Local energies for the quantum Fredrickson–Andersen model on a star with four arms

The bonds ⟨ij⟩ are 1–2, 1–3, 1–4, 1–5. Each site is 0 or 1 (excited, at energy δ), and at least one is excited. A site flips with amplitude −g times its number of excited neighbours. Enclose the lowest eigenvalue E₀ for
  (a) g = 1; δ = 1
  (b) g = 2; δ = 3 on site 1 and 4 elsewhere
  (c) g = 3; δ = 2

Bounds are rounded outwards (lower ones down, upper ones up). Percentages come from the rounded numbers as printed.

(a) No off-diagonal element is positive, so by Perron–Frobenius some ground state is nonnegative and has every symmetry. Up to the site permutations (2 3 4 5) and (2 3), the amplitudes (with their weights) are ψ₁ on 10000 (1), ψ₂ on 01000 (4), ψ₃ on 11000 (4), ψ₄ on 01100 (6), ψ₅ on 11100 (6), ψ₆ on 01110 (4), ψ₇ on 11110 (4), ψ₈ on 01111 (1), ψ₉ on 11111 (1). The weight w counts the configurations that share an amplitude. H is symmetric for the squared norm Σ wψ², and ⟨H⟩ = Σ wψ(Hψ)/Σ wψ². On the amplitudes, H acts as
  (Hψ)₁ = ψ₁ − 4ψ₃
  (Hψ)₂ = ψ₂ − ψ₃
  (Hψ)₃ = −ψ₁ − ψ₂ + 2ψ₃ − 3ψ₅
  (Hψ)₄ = 2ψ₄ − 2ψ₅
  (Hψ)₅ = −2ψ₃ − 2ψ₄ + 3ψ₅ − 2ψ₇
  (Hψ)₆ = 3ψ₆ − 3ψ₇
  (Hψ)₇ = −3ψ₅ − 3ψ₆ + 4ψ₇ − ψ₉
  (Hψ)₈ = 4ψ₈ − 4ψ₉
  (Hψ)₉ = −4ψ₇ − 4ψ₈ + 5ψ₉
The row sums are −3, 0, −3, 0, −3, 0, −3, 0, −3, so E₀ ≥ −3 (Gershgorin).

For any positive ψ, the lowest level is a weighted average of the entry-by-entry ratios Hψ/ψ, as the overlap of ψ with that nonnegative ground state shows. So the least ratio is a lower bound (Barta), while ⟨H⟩ is an upper bound. ψ = (6, 2, 5, 2, 4, 3, 4, 3, 4) gives Hψ = (−14, −3, −10, −4, −10, −3, −9, −4, −8), with ratios of about −2.33, −1.5, −2, −2, −2.5, −1, −2.25, −1.33, −2. The least gives E₀ ≥ −5/2 = −2.5, and ⟨H⟩ = (−84 − 24 − 200 − 48 − 240 − 36 − 144 − 12 − 32)/(36 + 16 + 100 + 24 + 96 + 36 + 64 + 9 + 16) = −820/397 ≤ −2.0654.

ψ = (20, 5, 16, 7, 14, 8, 13, 8, 12) gives Hψ = (−44, −11, −35, −14, −30, −15, −26, −16, −24), with ratios of about −2.2, −2.2, −2.19, −2, −2.14, −1.875, −2, −2, −2. The least gives E₀ ≥ −11/5 = −2.2, and ⟨H⟩ = (−880 − 220 − 2240 − 588 − 2520 − 480 − 1352 − 128 − 288)/(400 + 100 + 1024 + 294 + 1176 + 256 + 676 + 64 + 144) = −4348/2067 ≤ −2.1035.

Hence −2.2 ≤ E₀ ≤ −2.1035, a gap of 3.1% of the trial energy's depth below the best unsymmetrized configuration (at 1). Numerically (uncertified) E₀ ≈ −2.1089, so the lower bound has 94% of the slack.

(b) Now
  (Hψ)₁ = 3ψ₁ − 8ψ₃
  (Hψ)₂ = 4ψ₂ − 2ψ₃
  (Hψ)₃ = −2ψ₁ − 2ψ₂ + 7ψ₃ − 6ψ₅
  (Hψ)₄ = 8ψ₄ − 4ψ₅
  (Hψ)₅ = −4ψ₃ − 4ψ₄ + 11ψ₅ − 4ψ₇
  (Hψ)₆ = 12ψ₆ − 6ψ₇
  (Hψ)₇ = −6ψ₅ − 6ψ₆ + 15ψ₇ − 2ψ₉
  (Hψ)₈ = 16ψ₈ − 8ψ₉
  (Hψ)₉ = −8ψ₇ − 8ψ₈ + 19ψ₉
The row sums are −5, 2, −3, 4, −1, 6, 1, 8, 3, so E₀ ≥ −5.

ψ = (5, 2, 3, 1, 2, 1, 2, 1, 2) gives Hψ = (−9, 2, −5, 0, −2, 0, 8, 0, 14), with ratios of about −1.8, 1, −1.67, 0, −1, 0, 4, 0, 7. The least gives E₀ ≥ −9/5 = −1.8, and ⟨H⟩ = (−45 + 16 − 60 − 24 + 64 + 28)/(25 + 16 + 36 + 6 + 24 + 4 + 16 + 1 + 4) = −7/44 ≤ −0.1590.

ψ = (19, 4, 10, 3, 6, 2, 4, 1, 2) gives Hψ = (−23, −4, −12, 0, −2, 0, 8, 0, −2), with ratios of about −1.21, −1, −1.2, 0, −0.33, 0, 2, 0, −1. The least gives E₀ ≥ −23/19 ≥ −1.2106, and ⟨H⟩ = (−437 − 64 − 480 − 72 + 128 − 4)/(361 + 64 + 400 + 54 + 216 + 16 + 64 + 1 + 4) = −929/1180 ≤ −0.7872.

Hence −1.2106 ≤ E₀ ≤ −0.7872, a gap of 11% of the trial energy's depth below the best unsymmetrized configuration (at 3). Numerically E₀ ≈ −0.8905, so the lower bound has 76% of the slack.

(c) Now
  (Hψ)₁ = 2ψ₁ − 12ψ₃
  (Hψ)₂ = 2ψ₂ − 3ψ₃
  (Hψ)₃ = −3ψ₁ − 3ψ₂ + 4ψ₃ − 9ψ₅
  (Hψ)₄ = 4ψ₄ − 6ψ₅
  (Hψ)₅ = −6ψ₃ − 6ψ₄ + 6ψ₅ − 6ψ₇
  (Hψ)₆ = 6ψ₆ − 9ψ₇
  (Hψ)₇ = −9ψ₅ − 9ψ₆ + 8ψ₇ − 3ψ₉
  (Hψ)₈ = 8ψ₈ − 12ψ₉
  (Hψ)₉ = −12ψ₇ − 12ψ₈ + 10ψ₉
The row sums are −10, −1, −11, −2, −12, −3, −13, −4, −14, so E₀ ≥ −14.

ψ = (3, 1, 3, 2, 3, 2, 3, 2, 3) gives Hψ = (−30, −7, −27, −10, −30, −15, −30, −20, −30), with ratios −10, −7, −9, −5, −10, −7.5, −10, −10, −10. The least gives E₀ ≥ −10, and ⟨H⟩ = (−90 − 28 − 324 − 120 − 540 − 120 − 360 − 40 − 90)/(9 + 4 + 36 + 24 + 54 + 16 + 36 + 4 + 9) = −107/12 ≤ −8.9166.

ψ = (18, 5, 17, 8, 17, 11, 18, 14, 20) gives Hψ = (−168, −41, −154, −70, −156, −96, −168, −128, −184), with ratios of about −9.33, −8.2, −9.06, −8.75, −9.18, −8.73, −9.33, −9.14, −9.2. The least gives E₀ ≥ −28/3 ≥ −9.3334, and ⟨H⟩ = (−3024 − 820 − 10472 − 3360 − 15912 − 4224 − 12096 − 1792 − 3680)/(324 + 100 + 1156 + 384 + 1734 + 484 + 1296 + 196 + 400) ≤ −9.1175.

Hence −9.3334 ≤ E₀ ≤ −9.1175, a gap of 1.9% of the trial energy's depth below the best unsymmetrized configuration (at 2). Numerically E₀ ≈ −9.1209, so the lower bound has 98% of the slack.